Cutting the Heawood graph into fragments: lower bounds in the Hubbard model

The 14 sites have one orbital each, and the 21 bonds are 1–2–…–14, 1–6, 1–14, 2–11, 3–8, 4–13, 5–10, 7–12 and 9–14. The Hamiltonian is H = −t Σ hᵢⱼ + U Σ nᵢ↑nᵢ↓, where hᵢⱼ = Σσ (c†ᵢσ cⱼσ + h.c.) hops along a bond. Here t = 1 and U = 6, so energies are in units of t.

We bound E₀, the lowest energy of this finite lattice model with seven electrons, using interacting pieces of at most six sites.

Bounds are rounded outwards (lower ones down, upper ones up, after a tiny safety margin that can shift even round values), unless marked “about”. Gaps and percentages come from the printed numbers.

From above, the best determinant found, with Sᶻ = 7/2, gives −11.485 and a Lanczos vector of spin 5/2 over 364,364 determinants gives E₀ ≤ −11.755, with a hopping energy of −12.3. For a lower bound, put xᵢ = nᵢ − 1 and qᵢ = xᵢ²/2. Since Σxᵢ = −7, the on-site terms equal 6Σqᵢ − 21, and any multiple μ(Σxᵢ + 7) can be subtracted. If H is cut into pieces, E₀ is at least the sum of their lowest eigenvalues, each taken over all electron numbers N and spins S (Anderson's bound).

Start with the bonds. Each term is shared equally among those of the 21 pieces that contain it. Here μ = −4.8, which leaves a constant of 12.6. Like pieces share a row.

piece | how many | N, S | energy ≥
−h₁₂ + 2(q₁ + q₂) + 1.6(x₁ + x₂) | 21 | 1, 1/2 | −1.6001

So E₀ ≥ 12.6 − 21×1.6001 = −21.0021.

The next table tunes the shares, then adds a free-electron piece that spans the whole graph (its minimum is −Σ|one-electron levels|), and then lets overlapping pieces trade terms Sᵢ·Sⱼ, xᵢxⱼ and longer hops that cancel in the sum. Each entry has its own tuned μ.

pieces | how many | sites in each | equal | tuned | free piece | trades | gap/hopping energy | seconds
bonds | 21 | 2 | −21.01 | −21.01 | −13.08 | −13.08 | 11% | 0.5
stars (a site and its neighbours) | 14 | 4 | −19.64 | −17.79 | −13.08 | −13.02 | 10% | 1.6
connected triples | 42 | 3 | −18.80 | −18.08 | −13.08 | −13.08 | 11% | 1.0
hexagons | 28 | 6 | −14.96 | −14.96 | −13.08 | −13.08 | 11% | 13
connected sets of four | 98 | 4 | −19.04 | −17.79 | −13.08 | −13.02 | 10% | 2.5
bonds with all their neighbours | 21 | 6 | −17.16 | −15.51 | −13.07 | −12.86 | 9.0% | 9.6

For the bonds with all their neighbours, the three steps remove 31%, 45% and 4% of the equal shares' gap. The stars end above the hexagons, although the latter have up to six sites. Without the free piece, the tuned bonds, stars, connected triples, hexagons, connected sets of four and bonds with all their neighbours do worse than simply dropping U, which gives about −13.07.

Here is a whole certificate on the stars, with the shares from the column “trades” rounded. Here μ = −4.15, which leaves a constant of 8.05. Copies are images under the symmetries of H. A piece's slack is its mean in the symmetry-averaged trial state less its bound.

piece | copies | N, S | energy ≥ | slack
−0.15(h₁₂ + h₂₃ + h₂,₁₁) + 0.03(h₁₃ + h₁,₁₁ + h₃,₁₁) + 0.63(q₁ + q₃ + q₁₁) + 4.11q₂ + 0.35(x₁ + x₃ + x₁₁) + 2.14x₂ | 14 | 1, 1/2 | −0.360 | 0.050
−0.7(h₁₂ + h₁₆ + h₁,₁₄ + h₂₃ + h₂,₁₁ + h₃₄ + h₃₈ + h₄₅ + h₄,₁₃ + h₅₆ + h₅,₁₀ + h₆₇ + h₇₈ + h₇,₁₂ + h₈₉ + h₉,₁₀ + h₉,₁₄ + h₁₀,₁₁ + h₁₁,₁₂ + h₁₂,₁₃ + h₁₃,₁₄) − 0.03(h₁₃ + h₁₅ + h₁₇ + h₁₉ + h₁,₁₁ + h₁,₁₃ + h₂₄ + h₂₆ + h₂₈ + h₂,₁₀ + h₂,₁₂ + h₂,₁₄ + h₃₅ + h₃₇ + h₃₉ + h₃,₁₁ + h₃,₁₃ + h₄₆ + h₄₈ + h₄,₁₀ + h₄,₁₂ + h₄,₁₄ + h₅₇ + h₅₉ + h₅,₁₁ + h₅,₁₃ + h₆₈ + h₆,₁₀ + h₆,₁₂ + h₆,₁₄ + h₇₉ + h₇,₁₁ + h₇,₁₃ + h₈,₁₀ + h₈,₁₂ + h₈,₁₄ + h₉,₁₁ + h₉,₁₃ + h₁₀,₁₂ + h₁₀,₁₄ + h₁₁,₁₃ + h₁₂,₁₄) + 0.96(x₁ + x₂ + x₃ + x₄ + x₅ + x₆ + x₇ + x₈ + x₉ + x₁₀ + x₁₁ + x₁₂ + x₁₃ + x₁₄) | 1 | free | −16.081 | 0.615

So E₀ ≥ 8.05 − 14×0.360 − 16.081 = −13.071. The slacks of all copies add up to 1.315, which is this certificate's gap up to rounding, and 53% of that lies in the piece on {1, 2, 3, 11} and its images. The best entry in the table of all the cuts gives −12.86 ≤ E₀ ≤ −11.755.